How a potential on C4 polarizes the rest of OCHCHCHCHO

C₄H₄O₂ is the planar all-trans zigzag O–CH–CH–CH–CH–O, numbered 1 to 6 in that order. Its chain bonds lie in the yz plane at ±30° to +y, with the even atoms towards +z, and all its angles are 120°. Its bonds, and their symmetric copies, are O1–C2 = 1.21, C2–C3 = 1.48, C3–C4 = 1.35 and C–H = 1.09 Å. Ĥ is the Coulomb Hamiltonian of 6 π electrons (38 more are frozen) in 6 orbitals: π₁² π₂² π₃² of Hartree–Fock (RHF) in cc-pVDZ, and the 3 virtual π combinations closest to the STO-3G space. Its rounded integrals define a finite-basis problem, not the continuum one. Energies are in Eh, with totals counted from E(RHF) = −303.510 Eh. The Fock levels are π₁ −0.566 (22% each on O1 and O6), π₂ −0.544 (30% each on O1 and O6), π₃ −0.407 (37% each on C3 and C4), π₄ 0.114 (21% each on C3 and C4), π₅ 0.256 (31% each on C2 and C5) and π₆ 0.361 (28% each on C3 and C4). Percentages are uncertified weights of orbitals on atoms and, below, of vectors in excitations i → a of the RHF determinant (only the largest are listed).

ψ is the lowest of 92 ¹Ag states (in C₂h), with energy E₀. Let O_b be the number of π electrons on atom b, in Löwdin-orthogonalized projections of the valence STO-3G functions. Adding −εO_a to Ĥ, where a is C4, changes ⟨O_b⟩ by εR_b to first order. Bound R_b, first when b is O6. Bounds are rounded outwards. Widths are taken from the printed bounds; other table entries, intermediate steps and diagnostics use unrounded values.

As an exception, the self-response's ratio to the uncoupled one comes from the printed numbers. Its range is rounded outwards.

R_b = 2⟨f|K⁻¹|g⟩, where K = Ĥ − E₀, and f and g are the parts of O_aψ and O_bψ orthogonal to ψ. An untimed diagonalization, then verified, supplies ψ and the gap in K ⪰ Δ for each symmetry in which f has a part:
symmetry | states | lowest state | Δ | f consists of | ‖f‖ | ‖g‖ | ⟨f, g⟩
¹Ag | 91 | 20% π₂ → π₄ | 0.350 | 54% π₃ → π₅ and 15% π₁ → π₅ | 0.1808 | 0.3884 | −0.009
¹Bu | 83 | 42% π₃ → π₄ | 0.364 | 45% π₃ → π₆ and 28% π₃ → π₄ | 0.5504 | 0.3941 | 0.0088

For any x and y, with residuals r = f − Kx and s = g − Ky, J = ⟨f, y⟩ + ⟨x, s⟩ is off by ⟨r|K⁻¹|s⟩. As ‖2K⁻¹ − 1/Δ‖ ≤ 1/Δ, R_b lies in 2J + (⟨r, s⟩ ± ‖r‖‖s‖)/Δ, summed over symmetries (Barnsley–Robinson). With x = y = 0 this is (−0.009038 ± 0.1808×0.3884)/0.350 + (0.008822 ± 0.5504×0.3941)/0.364 ≈ [−0.80, 0.80]. Taking x = f/ω, with f's mean excitation energy ω = 0.539 and 0.527, and y likewise, gives 0.0039 + (0.0003970 ± 0.02948×0.07575)/0.350 + (0.005802 ± 0.1147×0.09050)/0.364 ≈ [−0.014, 0.056]. Later rows make J stationary in larger spaces: the span of O_cψ over all atoms c, or excitations of the determinant. Widths are relative to the uncertified R_b = 0.0315.
x and y | dimension | ms | 2J | centre shift | ± | R_b | relative width | R_a
x = y = 0 | 0 | 1 | 0 | −0.002 | 0.797 | [−0.80, 0.80] | 5080% | [0.00, 1.86]
x ∝ f, y ∝ g | 2 | 1 | 0.0039 | 0.0171 | 0.0349 | [−0.014, 0.056] | 222% | [1.270, 1.348]
span of all O_cψ | 5 | 2 | 0.0306 | 0.0005 | 0.0144 | [0.016, 0.046] | 95% | [1.315, 1.338]
singles | 9 | 1 | 0.041 | −0.015 | 0.352 | [−0.33, 0.38] | 2250% | [1.08, 1.89]
up to doubles | 54 | 1 | 0.034 | −0.006 | 0.286 | [−0.26, 0.32] | 1840% | [1.12, 1.86]
up to triples | 119 | 2 | 0.0341 | −0.0064 | 0.0245 | [0.003, 0.053] | 159% | [1.317, 1.364]
up to quadruples | 164 | 2 | 0.0316 | −0.0006 | 0.0101 | [0.020, 0.042] | 70% | [1.320, 1.353]
up to quintuples | 173 | 2 | 0.031512 | −0.000109 | 0.000109 | [0.03129, 0.03152] | 0.73% | [1.325803, 1.325833]

2J is no bound off the diagonal: it is too high in the row 'singles' and too low in 'x ∝ f, y ∝ g'. Pooling the symmetries, with one gap and total norms, would make the doubles' interval 1.2 times as wide. The 5 vectors made from the correlated ψ give an interval 19 times narrower than the 54 excitations of the determinant.

For all atoms, beside the uncertified sum over uncoupled RHF orbitals:
b | bonds from C4 | ⟨f, g⟩ | uncoupled | x ∝ f, y ∝ g | span of all O_cψ | up to quintuples | first of all the trial spaces to fix the sign
C4 | 0 | 0.3356 | 1.494 | [1.270, 1.348] | [1.315, 1.338] | [1.325803, 1.325833] | x ∝ f, y ∝ g
C3 | 1 | −0.2702 | −1.278 | [−1.101, −1.022] | [−1.090, −1.067] | [−1.077257, −1.077227] | x ∝ f, y ∝ g
C5 | 1 | −0.0447 | −0.054 | [−0.147, −0.088] | [−0.135, −0.104] | [−0.12018, −0.11999] | x ∝ f, y ∝ g
C2 | 2 | −0.0026 | −0.027 | [−0.042, 0.017] | [−0.024, 0.007] | [−0.00996, −0.00976] | up to quintuples
O6 | 2 | −0.0002 | 0.028 | [−0.014, 0.056] | [0.016, 0.046] | [0.03129, 0.03152] | span of all O_cψ
O1 | 3 | −0.0179 | −0.164 | [−0.174, −0.104] | [−0.166, −0.136] | [−0.15014, −0.14992] | x ∝ f, y ∝ g

Alternation of the sign with the number of bonds provably fails at C2. By the best bounds on R_a, the self-response is 0.88 to 0.89 times the uncoupled one.